The one-dimensional exponential model of [Li–H–H]⁺

Four electrons on a continuous line repel by w(r) = exp(−r/2), in atomic units. Fixed nuclei of charges 3, 1 and 1 at x = −1.5, 0 and 1.5 attract each with v(x) = −3 exp(−|x + 1.5|/2) − exp(−|x|/2) − exp(−|x − 1.5|/2). E is the lowest singlet, and E′ the lowest triplet. Nuclear repulsion is not included.

Bounds, including those on v, orbital energies and Onsager's cost, are rounded outwards (lower ones down, upper ones up). Gaps and the percentage recovered come from the printed numbers.

Cutting the line at ±13 with Neumann conditions can only lower E, and v ≥ −0.012 outside. With one, two, three or four electrons out there, their repulsion dropped and the rest bounded as below, the energy is at least −6.314 − 0.012 = −6.326, −5.089 − 2 × 0.012 = −5.113, −2.875 − 3 × 0.012 = −2.911 or −4 × 0.012 = −0.048. So a lower bound for |x| < 13 holds on the whole line, up to −6.326.

At the nuclei, v(−1.5) = −3 − exp(−0.75) − exp(−1.5) = −3.695, v(0) = −3 exp(−0.75) − 1 − exp(−0.75) = −2.889 and v(1.5) = −3 exp(−1.5) − exp(−0.75) − 1 = −2.142. Inside the cuts, orbitals 1 to 5 have energies of at least −2.875, −2.074, −1.436, −0.953, −0.548. Dropping w gives E ≥ −2 × 2.875 − 2 × 2.074 = −9.898.

Onsager: w is positive definite, so the four electrons with countercharges 1.6, 1 and 0.7 at −1.5, 0 and 1.5 have energy ≥ 0, self-terms included. In place of their repulsion, v becomes −1.4 exp(−|x + 1.5|/2) − 0.3 exp(−|x − 1.5|/2), at a cost of ½(4 + 1.6² + 1² + 0.7²)w(0) + 2.3w(1.5) + 1.12w(3) ≤ 5.362. The new levels inside the cuts give E ≥ −2 × 0.941 − 2 × 0.453 − 5.362 = −8.150, recovering 62% of w's effect (about 2.84).

A preliminary trial state gives E ≤ −7.05. Bazley's inequality w ≥ P[P(w + c)⁻¹P]⁻¹P − c holds for any projection P and shift c > 0. If P keeps the orbital products with energy under the cutoff −7.05 + 6c, all others stay at or above −7.05, and a finite matrix gives the bound. Projected singly, the pairs in the orbitals (1,1,2,2), even or odd under exchange, would trade means for harmonic means:
pair | number | ⟨w⟩ | 1/⟨1/(w + 0.15)⟩ − 0.15
(1,1) even | 1 | 0.683 | 0.629
(1,2) odd | 3 | 0.515 − 0.099 ≈ 0.416 | 0.371
(1,2) even | 1 | 0.515 + 0.099 ≈ 0.614 | 0.533
(2,2) even | 1 | 0.528 | 0.416
First order is about −9.898 + 0.683 + 3 × 0.416 + 0.614 + 0.528 ≈ −6.825. The cutoff −6.15 keeps 89 singlets and gives −7.076. The best trial state's main configurations in the first eight orbitals have these uncertified weights.
orbitals | energy | in that matrix's lowest state | in the best trial state
(1,1,2,2) | −2 × 2.875 − 2 × 2.074 = −9.898 | 0.7722 | 0.7658
(1,1,2,4) | −2 × 2.875 − 2.074 − 0.953 = −8.777 | 0.1159 | 0.1195
(1,1,2,3) | −2 × 2.875 − 2.074 − 1.436 = −9.260 | 0.0561 | 0.0565
(1,2,2,3) | −2.875 − 2 × 2.074 − 1.436 = −8.459 | 0.0398 | 0.0402
(1,1,3,3) | −2 × 2.875 − 2 × 1.436 = −8.622 | 0.0077 | 0.0081
(1,2,3,3) | −2.875 − 2.074 − 2 × 1.436 = −7.821 | 0.0016 | 0.0018
(1,1,2,5) | −2 × 2.875 − 2.074 − 0.548 = −8.372 | 0.0014 | 0.0013
all others | – | 0.0053 | 0.0068

Rayleigh–Ritz with walls at ±13 gives upper bounds, and gaps are relative to w's effect, 2.84.
c | cutoff | Neumann states | lower | upper | gap | time
0.15 | −6.15 | 89 | −7.076 | −7.055 | 0.74% | 0.14 s
0.3 | −5.25 | 219 | −7.0674 | −7.0574 | 0.35% | 0.21 s
0.7 | −2.85 | 1442 | −7.0615 | −7.0583 | 0.11% | 3.1 s
With fewer states, Neumann cuts at ±3 give −7.303 inside but only −8.652 outside, and walls there give −6.692. Neumann cuts at ±6 give −7.063 inside and −6.702 outside, and walls there give −7.057. Altogether −7.0615 ≤ E ≤ −7.0583.

The same method encloses the other state.
state | bound without w (inside the cuts) | main orbitals and weight | lower | upper | minus E
lowest triplet | −9.260 | (1,1,2,3), 76% | −6.7495 | −6.7447 | [0.3088, 0.3168]

Moving the three nuclei gives:
spacings | nuclear repulsion | that plus E | E′ − E
0.5, 0.5 | 4w(0.5) + 3w(1) = 4.9348 | [−3.2429, −3.2358] | [0.3419, 0.3554]
1, 1 | 4w(1) + 3w(2) = 3.5298 | [−4.1271, −4.1210] | [0.3597, 0.3779]
1.5, 1.5 | 4w(1.5) + 3w(3) = 2.55886 | [−4.5027, −4.4994] | [0.3088, 0.3168]
2, 2 | 4w(2) + 3w(4) = 1.8775 | [−4.6460, −4.6370] | [0.2112, 0.2295]
3, 3 | 4w(3) + 3w(6) = 1.0419 | [−4.6839, −4.6753] | [0.0639, 0.0814]
The total falls at each step outwards.